Zero-range trimers of two identical ⁵²Cr bosons and one ⁴He atom

Two identical ⁵²Cr bosons and one ⁴He atom are at rest in the continuum, with orbital angular momentum L = 0. Units are such that ħ²/2m = 1/13 and 1. The ⁵²Cr–⁴He and ⁵²Cr–⁵²Cr pairs have zero-range s-wave forces, which act only while the third particle's wave number q is below Λ = 1. The scattering length is a₁ = −30, −200, −3000, ∞, 1000, 200 or 20 for the first, with a₂ = −300. Enclose the trimers' energies E = −B.

Bounds and ranges are rounded outwards (lower ends down, upper ends up), with λ and each entry of Schur's maximum rounded up. Percentage excesses come from the printed bounds.

Counting levels. Below the dimer threshold, the number of levels under −B equals the number of eigenvalues above 1 of the Skorniakov–Ter-Martirosian kernel K(q, q′) on 0 < q < Λ (Birman–Schwinger). With k = ħ²/2m, a pair ij and its spectator l have kinetic energy κp² + νq², where κ = kᵢ + kⱼ and ν = kₗ + kᵢkⱼ/κ, and d(q) is the pair's inverse scattering amplitude. Passing a particle k from a pair κ to a pair κ′ contributes w/(π sin φ) times the Legendre function Q₀(z) = artanh(1/z), where sin φ = k/√(κκ′) and w counts the exchanges:
⁵²Cr–⁴He has κ = 14/13 and ν = 27/182, so d₁(q) = √((27/196)q² + (13/14)B) − 1/a₁;
⁵²Cr–⁵²Cr has κ = 2/13 and ν = 27/26, so d₂(q) = √((27/4)q² + (13/2)B) − 1/a₂;
w = 1 and sin φ ≈ 0.9286 give K₁₁ ≈ 0.3428 Q₀[((14/13)q² + (14/13)q′² + B)/(2qq′)]/√(d₁(q) d₁(q′));
w = √2 and sin φ ≈ 0.1890 give K₁₂ ≈ 2.382 Q₀[((2/13)q² + (14/13)q′² + B)/((2/13)qq′)]/√(d₁(q) d₂(q′)).
K is symmetric, and its other blocks vanish. These decimals are rounded, and everything is calculated from the unrounded κ, ν and sin φ.

Scale invariance. At B = 1/a = 0 and without the cut-off, each block multiplies q^(is − 1/2) by 2w sinh(φs)/[s sin 2φ cosh(πs/2)], with q measured in units of √κ. At s = 0 these form the matrix [3.4544, 1.4489; 1.4489, 0], whose top eigenvalue is at most λ = 3.982. It falls to 1 at s₀ ∈ [1.61409, 1.61410], so when every a is infinite there is an Efimov tower, with energy ratios tending to exp(2π/s₀) ≈ 49.04. Since Q₀ is positive and falls as B grows, Schur's test rules out levels below −B if d(q) ≥ λq√(ν/κ) for all q < Λ. Take a₁ = ∞. The worst q is Λ, so B ≤ max of κ(λΛ√(ν/κ) + 1/a)² − νΛ², that is of 2.21 and 15.5.

Sharper tests. A trace of K² or K⁴ below 1 also excludes levels. For two-sided bounds, K is interpolated at n Gauss points on each of about 10 panels (more at shallower depths). Analyticity bounds the error in the Hilbert–Schmidt norm by a δ ∝ 3⁻ⁿ, and no eigenvalue moves by more. For the lowest level:
test | B ≥ | B ≤ | its excess over the best lower bound | time
Schur's test | – | 15.5 | 27193% | <0.01 s
tr K² < 1 | – | 0.0599 | 5.5% | 0.2 s
tr K⁴ < 1 | – | 0.056836 | 0.079% | 0.2 s
n = 7, δ ≈ 0.063 | 0.047 | 0.069 | 21% | 0.2 s
n = 10, δ ≈ 0.0023 | 0.0563 | 0.0572 | 0.72% | 0.2 s
n = 14, δ ≈ 2.9×10⁻⁵ | 0.056786 | 0.056797 | 0.010% | 0.3 s
n = 19, δ ≈ 1.2×10⁻⁷ | 0.05679106 | 0.05679118 | 0.00021% | 0.5 s
At that level K's largest eigenvalues in size are about 1.000, 0.178, −0.119, 0.046 and 0.014; all but the 1 are slack in the traces. The leading eigenvector is 90% ⁵²Cr–⁴He and 10% ⁵²Cr–⁵²Cr. As the depth below threshold shrinks, the three highest eigenvalues rise (uncertified; the trace runs over all, unrounded):
depth | first | second | third | tr K²
6 | 0.0148 | 5.1×10⁻⁵ | 2.2×10⁻⁷ | 0.0002207
0.6 | 0.2089 | 0.0108 | 0.00080 | 0.04433
0.06 | 0.9762 | 0.1703 | 0.0435 | 0.9976
0.006 | 1.916 | 0.5929 | 0.2254 | 4.141
0.0006 | 2.565 | 1.110 | 0.5098 | 8.283
6×10⁻⁶ | 3.218 | 1.993 | 1.167 | 16.78
6×10⁻⁸ | 3.464 | 2.537 | 1.738 | 24.56

The spectrum, with n = 19 (14 for the last column) and up to five levels. Depths are measured from the threshold.
a₁ | threshold B | depths of the levels | any other is shallower than
−30 | 0 | [0.04506, 0.04507] | 1×10⁻¹⁰
−200 | 0 | [0.05494, 0.05495]; [0.0007134, 0.0007135] | 1×10⁻¹⁰
−3000 | 0 | [0.05666, 0.05667]; [0.0009613, 0.0009614]; [1.674×10⁻⁵, 1.675×10⁻⁵]; [5.127×10⁻⁸, 5.129×10⁻⁸] | 1×10⁻¹⁰
∞ | 0 | [0.05679, 0.05680]; [0.0009804, 0.0009805]; [1.950×10⁻⁵, 1.951×10⁻⁵]; [3.660×10⁻⁷, 3.662×10⁻⁷]; [6.502×10⁻⁹, 6.504×10⁻⁹] | –
1000 | 1.077×10⁻⁶ | [0.05716, 0.05717]; [0.001037, 0.001038]; [2.789×10⁻⁵, 2.790×10⁻⁵]; [1.428×10⁻⁶, 1.429×10⁻⁶]; [4.586×10⁻⁸, 4.588×10⁻⁸] | –
200 | 2.692×10⁻⁵ | [0.05864, 0.05865]; [0.001261, 0.001262]; [5.759×10⁻⁵, 5.760×10⁻⁵]; [2.716×10⁻⁶, 2.718×10⁻⁶] | 3×10⁻⁹
20 | 0.002692 | [0.07437, 0.07438]; [0.003240, 0.003241]; [9.109×10⁻⁵, 9.110×10⁻⁵] | 3×10⁻⁷
At a₁ = −30, −200 and −3000 the trimer is Borromean, as no pair binds.